Casimir bounds for Fe₉Mn as a ring of 10

Sites 1…9 are Fe³⁺ (s = 5/2); site 10 is Mn²⁺ (s = 5/2). H = Σ J Sᵢ·Sⱼ over 10 bonds (model values, cm⁻¹):
J = 20 on 1–2, 2–3, 3–4, 4–5, 5–6, 6–7, 7–8, 8–9
J = 10 on 1–10, 9–10
Bound E₀, the lowest of its 6.0×10⁷ energies, by splitting H into solvable pieces.

Bounds, including those in the coupled state's steps, are rounded outwards (lower ones down, upper ones up). Gaps, the slack and its shares come from the printed numbers.

If H is a sum of pieces, E₀ is at least the sum of their lowest eigenvalues. S(A) sums the spins on the sites A, so S(A)² = Σ s(s+1) + 2Σ Sᵢ·Sⱼ. Two such spins of sizes a and b, coupled to c (written a ⊗ b → c), have S(A)·S(B) = [c(c+1) − a(a+1) − b(b+1)]/2. Images are under (1 9)(2 8)(3 7)(4 6).

Minimizing each bond, E₀ ≥ −8×20×(5/2)×(5/2 + 1) − 2×10×(5/2)×(5/2 + 1) = −1575. That would need S₁·S(2,10) = −2×8.75 = −17.5, below its minimum −15.

A star is a site with some of its neighbours. A linear program shares the couplings among stars:
  20 S₂·S(1,3) ≥ −20×(5/2)×(5 + 1) = −300; likewise S₈·S(7,9)
  20 S₄·S(3,5) ≥ −20×(5/2)×(5 + 1) = −300; likewise S₆·S(5,7)
  10 S₁₀·S(1,9) ≥ −10×(5/2)×(5 + 1) = −150
So E₀ ≥ −2×300 − 2×300 − 150 = −1350.

Any state's mean energy bounds E₀ from above. A collinear state with 2, 4, 6, 8, 10 down satisfies every bond and gives −8×125 − 2×62.5 = −1125. In a coupled state Sᵢ acts as gᵢS(A) (projection theorem), with g = 1 at first. Joining A to B adds the energy K times the product S(A)·S(B), where K = Σ J gᵢgⱼ over the bonds between them:
  Align S(2,10) to 5: g = 1/2.
  Align S(7,9) to 5: g = 1/2.
  S₁ with S(2,10), 5/2 ⊗ 5 → 5/2: product (8.75 − 8.75 − 30)/2 = −15, K = 20×(1/2) + 10×(1/2) = 15, energy −225; g scales by (8.75 − 15)/8.75 = −5/7 and 12/7.
  S(7,9) with S₈, 5 ⊗ 5/2 → 5/2: product (8.75 − 30 − 8.75)/2 = −15, K = 2×20×(1/2) = 20, energy −300; g scales by (30 − 15)/8.75 = 12/7 and −5/7.
  S(1,2,10) with S₄, 5/2 ⊗ 5/2 → 5: product (30 − 8.75 − 8.75)/2 = 6.25, K = 0, energy 0; g scales by 1/2 and 1/2.
  S(1,2,4,10) with S₃, 5 ⊗ 5/2 → 5/2: product (8.75 − 30 − 8.75)/2 = −15, K = 20×(3/7) + 20×(1/2) = 130/7, energy −1950/7; g scales by (30 − 15)/8.75 = 12/7 and −5/7.
  S(1,2,3,4,10) with S₆, 5/2 ⊗ 5/2 → 5: product (30 − 8.75 − 8.75)/2 = 6.25, K = 0, energy 0; g scales by 1/2 and 1/2.
  S(1,2,3,4,6,10) with S₅, 5 ⊗ 5/2 → 5/2: product (8.75 − 30 − 8.75)/2 = −15, K = 20×(3/7) + 20×(1/2) = 130/7, energy −1950/7; g scales by (30 − 15)/8.75 = 12/7 and −5/7.
  S(1…6,10) with S(7,8,9), 5/2 ⊗ 5/2 → 0: product (0 − 8.75 − 8.75)/2 = −8.75, K = 20×(6/7)×(6/7) + 10×(216/343)×(6/7) > 20.091, energy < −175.79.
So E₀ ≤ −225 − 300 − 2×1950/7 − 175.79 < −1257.9, with S = 0.

method | certified E₀ | relative gap to −1304.1
10 bonds | ≥ −1575.0 | 21%
+ 10 stars | ≥ −1350.0 | 3.5%
+ mixtures of S(A)², S(B)², S(A)·S(B) (1 s) | ≥ −1350.0 | 3.5%
SDP, ⟨O†O⟩ ≥ 0 for O linear in the spins (25 moments, <0.1 s) | ≥ −1575.1 | 21%
SDP, O quadratic (560 moments, 1 s) | ≥ −1308.2 | 0.31%
collinear | ≤ −1125.0 | 14%
coupled | ≤ −1257.9 | 3.5%
matrix-product state (80 multiplets kept, S = 0, 2 s) | ≤ −1304.1 | 0

Uncertified ⟨Sᵢ·Sⱼ⟩, averaged over images, in the matrix-product state (coupled state in brackets): −7.43 (−7.50) on 1–2, −7.07 (−6.11) on 1–10, −7.18 (−6.96) on 2–3, −7.24 (−6.96) on 3–4, −7.22 (−6.96) on 4–5. The last split's slack, −1304.1 + 1350 = 45.9, divides among its pieces by how far their means in that state (from unrounded correlations) exceed their minima:
piece | mean | minimum | share with images
20 S₄·S(3,5) | −289.1 | −300 | 47%
20 S₂·S(1,3) | −292.2 | −300 | 34%
10 S₁₀·S(1,9) | −141.4 | −150 | 19%